The anatomy of a DQG certificate for H₃SiAlH₂, (6e, 7o)

The model geometry is Cs, with these bond lengths in Å: Al–Si 2.46; Al–H1 1.59; Al–H2 1.59; Si–H3 1.49; Si–H4, Si–H5 1.50. Angles: H3–Si–Al 113°, H4–Si–Al 111°, H1–Al–Si 121°, H2–Al–Si 120°. Dihedrals: H4–Si–Al–H1 −121°, H3–Si–Al–H1 0°, H2–Al–Si–H3 180°. H is the Coulomb Hamiltonian of 6 electrons in the 7 natural orbitals of a ¹A′ CASSCF/cc-pVDZ solution, with 13 inner orbitals (10 a′, 3 a″) kept full. This finite model is defined by its integrals in double precision, and its lower bounds say nothing about the continuum.

Orbitals (Cs labels; main atomic weights; outer means beyond the valence shells):
1 (a′): σ(Si–H3); H3 1s 47%, Si 3p 30%
2 (a′): σ(Al–H1); H1 1s 43%, Al 3p 19%, Al 3s 18%
3 (a′): σ(Al–H2); H2 1s 50%, Al 3p 34%
4 (a′): σ*(Al–H); Al 3s 39%, H1 1s 22%, H2 1s 20%
5 (a′): σ*(Si–H3); H3 1s 34%, Si 3p 28%, Al 3p 11%
6 (a′): σ*(Al–H); Al 3p 45%, H2 1s 18%, H1 1s 12%
7 (a″): outer

The determinant Φ with occupations |2220000⟩ lies at −533.7299 hartree. E is H's lowest singlet eigenvalue, in millihartree (mEh) from there, and −E will be called the correlation energy. Which spin and symmetry blocks of the D, Q and G conditions carry the lower bound, and which squares hold its slack?

Energy bounds are rounded outwards (lower ones down, upper ones up). The gaps and percentages that follow come from the printed numbers, except the channels' shares in Φ and Ψ, which are rounded to add up to 100%.

⟨H⟩ is linear in the one- and two-electron density matrices (the moments), so its minimum under conditions that every state obeys is a lower bound, here certified in interval arithmetic. The minimizing moments are called the optimum. With annihilators a, occupations n = a†a and their total N, ⟨B†B⟩ ≥ 0 for any linear combination B of monomials aa (D), a†a† (Q) or a†a (G). For aaa (T1) or a†aa (T2), the three-electron terms cancel in ⟨B†B + BB†⟩ ≥ 0. T2′ is ⟨B†B + CC†⟩ ≥ 0, where C is of type a†aa and B adds single annihilators to it. The moments are spin-invariant, and obey the sum rules ⟨X(N − 6)⟩ = ⟨XS_z⟩ = 0 for X = 1 or a†a. So the 6 electrons form 6 singlet and 9 triplet pairs, and the 8 holes 10 and 18. The singlet operators are P(p,q) = (a_p↑a_q↓ + a_q↑a_p↓)/√2, P(p,p) = a_p↑a_p↓ and C(p,q) = (a†_p↑a_q↑ + a†_p↓a_q↓)/√2, and the triplets are represented by R(p,q) = a_p↑a_q↑ and M(p,q) = a†_p↑a_q↓. Each condition thus splits into a singlet and a triplet channel, which are matrices with a row for each operator.

Full CI (280 ¹A′ functions) gives a state Ψ with the leading weights |2220000⟩ 0.966, |0220200⟩ 0.0049, |2202000⟩ 0.0043, |2022000⟩ 0.0028, |2111010⟩ 0.0027, |2200002⟩ 0.0025 and occupations 1.981, 1.979, 1.971, 0.026, 0.020, 0.015, 0.007. Ψ proves E ≤ −46.8786 and is numerically exact, so a lower bound's gap to that is its own slack. DQG gives E ≥ −47.178 in 0.1 s, a gap of 0.2994 mEh, or 0.64% of the correlation energy.

The multipliers found write H − L = Σ w B†B, with L the bound and w ≥ 0 in mEh, up to the sum rules and the spin average. So in Φ the squares add up to −L = 47.178 mEh. These are the largest, with the leading terms of each normalized B (all such details are uncertified).
block | terms of B that annihilate Φ | its other terms | w | ⟨B†B⟩ in Φ | product
D singlet A′ | 0.97 P(7,7) + … | 0.07 P(3,3) + 0.03 P(2,3) − 0.02 P(1,3) + 0.01 P(2,2) + … | 861 | 0.0066 | 5.68
G singlet A′ | 0.64 C(2,4) − 0.46 C(2,6) − 0.34 C(2,5) + … | 0.07 C(4,2) − 0.04 C(6,2) − 0.04 C(5,2) − 0.03 C(4,3) + 0.03 C(6,3) + … | 492 | 0.011 | 5.41
D singlet A′ | 0.50 P(4,4) − 0.48 P(4,6) − 0.35 P(4,5) + … | 0.07 P(2,2) − 0.05 P(2,3) − 0.03 P(1,2) + 0.03 P(3,3) + 0.01 P(1,3) + … | 444 | 0.0088 | 3.91
Q singlet A′ | 0.86 P†(3,3) + 0.33 P†(2,3) − 0.25 P†(1,3) + … | 0.07 P†(4,4) + 0.06 P†(7,7) + 0.06 P†(4,6) + 0.04 P†(6,6) + 0.02 P†(5,6) + … | 265 | 0.014 | 3.71
That is 40% of the sum.

In Ψ they add up to the gap, and the bound would be exact if every B annihilated Ψ. These are the largest there.
block | terms of B that annihilate Φ | its other terms | w | ⟨B†B⟩ in Ψ | product
Q singlet A′ | 0.86 P†(3,3) + 0.33 P†(2,3) − 0.25 P†(1,3) + … | 0.07 P†(4,4) + 0.06 P†(7,7) + 0.06 P†(4,6) + 0.04 P†(6,6) + 0.02 P†(5,6) + … | 265 | 0.00017 | 0.0451
G singlet A′ | 0.48 C(1,5) + 0.38 C(4,6) + 0.29 C(7,7) + … | −0.24 C(2,2) + 0.20 C(3,3) + 0.05 C(5,1) + … | 767 | 0.000035 | 0.0268
G triplet A′ | 0.54 M(3,6) + 0.47 M(7,7) + 0.46 M(3,4) + … | −0.06 M(4,3) − 0.04 M(6,3) − 0.02 M(5,3) − 0.02 M(4,2) − 0.01 M(6,2) + … | 620 | 0.000037 | 0.0229
G singlet A′ | −0.34 C(7,7) + 0.33 C(1,5) + 0.33 C(5,5) + … | 0.37 C(1,1) − 0.30 C(3,3) − 0.07 C(2,2) + … | 1154 | 0.000016 | 0.0185
That is 38% of the sum.

Each channel's share of those two sums, over all its squares before rounding, and the bound without it:
channel | rows | in Φ | in Ψ | E ≥ without it | factor on the gap
D singlet | 28 | 28% | 16% | −48.571 | ×5.65
D triplet | 21 | < 1% | 6% | −47.216 | ×1.13
Q singlet | 28 | 16% | 20% | −47.343 | ×1.55
Q triplet | 21 | < 1% | < 1% | −47.178 | ×1.00
G singlet | 49 | 32% | 30% | −52.61 | ×19.1
G triplet | 49 | 24% | 28% | −48.747 | ×6.24

Without the G singlet, the optimum violates G, for example on orbitals 1 [σ(Si–H3)], 2 [σ(Al–H1)], 3 [σ(Al–H2)], 4 [σ*(Al–H)], 5 [σ*(Si–H3)] and 6 [σ*(Al–H)]. Take B₁ = a†₅↑a₁↑, B₂ = a†₂↑a₄↑ and B₃ = a†₃↑a₆↑.
rounded mean of | Ψ | optimum
B₁†B₁ = n₁↑(1−n₅↑) = n₁↑ − n₁↑n₅↑ | 0.9872 | 0.9877
B₂†B₂ = (1−n₂↑)n₄↑ = n₄↑ − n₂↑n₄↑ | 0.0055 | 0.0113
B₃†B₃ = (1−n₃↑)n₆↑ = n₆↑ − n₃↑n₆↑ | 0.0040 | 0.0091
B₁†B₂ = a†₁↑a₅↑a†₂↑a₄↑ = −a†₁↑a†₂↑a₅↑a₄↑ | 0.0013 | 0.0949
B₁†B₃ = a†₁↑a₅↑a†₃↑a₆↑ = a†₁↑a†₃↑a₆↑a₅↑ | 0.0011 | 0.0798
B₂†B₃ = a†₄↑a₂↑a†₃↑a₆↑ = −a†₃↑a†₄↑a₆↑a₂↑ | 0.0028 | 0.0005
For B = B₁ − 5B₂ − 5B₃, the last column gives ⟨B†B⟩ = 0.9877 + 25×0.0113 + 25×0.0091 − 10×0.0949 − 10×0.0798 + 50×0.0005 = −0.2243, against 1.3407 in Ψ.

Without the G triplet, the optimum violates G, for example on orbital 7 [outer]. For B = a†₇↑a₇↓, B†B = (1−n₇↑)n₇↓ = n₇↓ − n₇↑n₇↓ has the rounded mean 0.0000 in Ψ, but −0.0010 in that optimum.

Without the D singlet, the optimum violates D, for example on orbitals 3 [σ(Al–H2)], 4 [σ*(Al–H)] and 7 [outer]. Take B₁ = a₃↓a₃↑, B₂ = a₄↓a₄↑ and B₃ = a₇↓a₇↑.
rounded mean of | Ψ | optimum
B₁†B₁ = n₃↑n₃↓ | 0.982 | 0.982
B₂†B₂ = n₄↑n₄↓ | 0.008 | 0.006
B₃†B₃ = n₇↑n₇↓ | 0.004 | 0.004
B₁†B₂ = a†₃↑a†₃↓a₄↓a₄↑ | −0.065 | −0.067
B₁†B₃ = a†₃↑a†₃↓a₇↓a₇↑ | −0.050 | −0.055
B₂†B₃ = a†₄↑a†₄↓a₇↓a₇↑ | 0.004 | −0.006
For B = B₁ + 5B₂ + 5B₃, the last column gives ⟨B†B⟩ = 0.982 + 25×0.006 + 25×0.004 − 10×0.067 − 10×0.055 − 50×0.006 = −0.288, against 0.332 in Ψ.

Without the Q singlet, the optimum violates Q, for example on orbitals 2 [σ(Al–H1)], 3 [σ(Al–H2)] and 4 [σ*(Al–H)]. Take B₁ = a†₄↑a†₄↓, B₂ = a†₃↑a†₃↓ and B₃ = a†₂↑a†₂↓.
rounded mean of | Ψ | optimum
B₁†B₁ = (1−n₄↑)(1−n₄↓) = 1 − n₄↑ − n₄↓ + n₄↑n₄↓ | 0.9816 | 0.9823
B₂†B₂ = (1−n₃↑)(1−n₃↓) = 1 − n₃↑ − n₃↓ + n₃↑n₃↓ | 0.0114 | 0.0100
B₃†B₃ = (1−n₂↑)(1−n₂↓) = 1 − n₂↑ − n₂↓ + n₂↑n₂↓ | 0.0063 | 0.0057
B₁†B₂ = a₄↓a₄↑a†₃↑a†₃↓ = a†₃↑a†₃↓a₄↓a₄↑ | −0.0650 | −0.0663
B₁†B₃ = a₄↓a₄↑a†₂↑a†₂↓ = a†₂↑a†₂↓a₄↓a₄↑ | −0.0534 | −0.0549
B₂†B₃ = a₃↓a₃↑a†₂↑a†₂↓ = a†₂↑a†₂↓a₃↓a₃↑ | 0.0033 | −0.0010
For B = B₁ + 6B₂ + 8B₃, the last column gives ⟨B†B⟩ = 0.9823 + 36×0.0100 + 64×0.0057 − 12×0.0663 − 16×0.0549 − 96×0.0010 = −0.0629, against 0.4776 in Ψ.

Without the D triplet, the optimum violates D, for example on orbitals 3 [σ(Al–H2)], 4 [σ*(Al–H)], 5 [σ*(Si–H3)] and 6 [σ*(Al–H)]. Take B₁ = a₄↑a₃↑, B₂ = a₆↑a₅↑ and B₃ = a₆↑a₄↑.
rounded mean of | Ψ | optimum
B₁†B₁ = n₃↑n₄↑ | 0.006434 | 0.006134
B₂†B₂ = n₅↑n₆↑ | 0.000077 | 0.000531
B₃†B₃ = n₄↑n₆↑ | 0.000099 | 0.000260
B₁†B₂ = a†₃↑a†₄↑a₆↑a₅↑ | 0.000012 | 0.001000
B₁†B₃ = −n₄↑a†₃↑a₆↑ | 0.000004 | −0.000029
B₂†B₃ = n₆↑a†₅↑a₄↑ | 0.000001 | −0.000366
For B = B₁ − 5B₂ − 6B₃, the last column gives ⟨B†B⟩ = 0.006134 + 25×0.000531 + 36×0.000260 − 10×0.001000 + 12×0.000029 − 60×0.000366 = −0.002843, against 0.011815 in Ψ.

Dropping a single symmetry block of G gives these lower bounds, and factors on the gap.
symmetry | rows | singlet | triplet
A′ | 37 | −52.61 (×19.1) | −48.578 (×5.68)
A″ | 12 | −47.182 (×1.01) | −47.180 (×1.01)

Adding three-index channels to DQG, one at a time:
added | rows | E ≥ | gap closed | seconds
T1 doublet | 112 | −46.9200 | 86% | 0.2
T1 quartet | 35 | −47.110 | 23% | 0.1
T2′ doublet | 350 | −46.8797 | 99.6% | 1.4
T2′ quartet | 147 | −46.9130 | 89% | 0.3
all four | 644 | −46.8797 | 99.6% | 1.8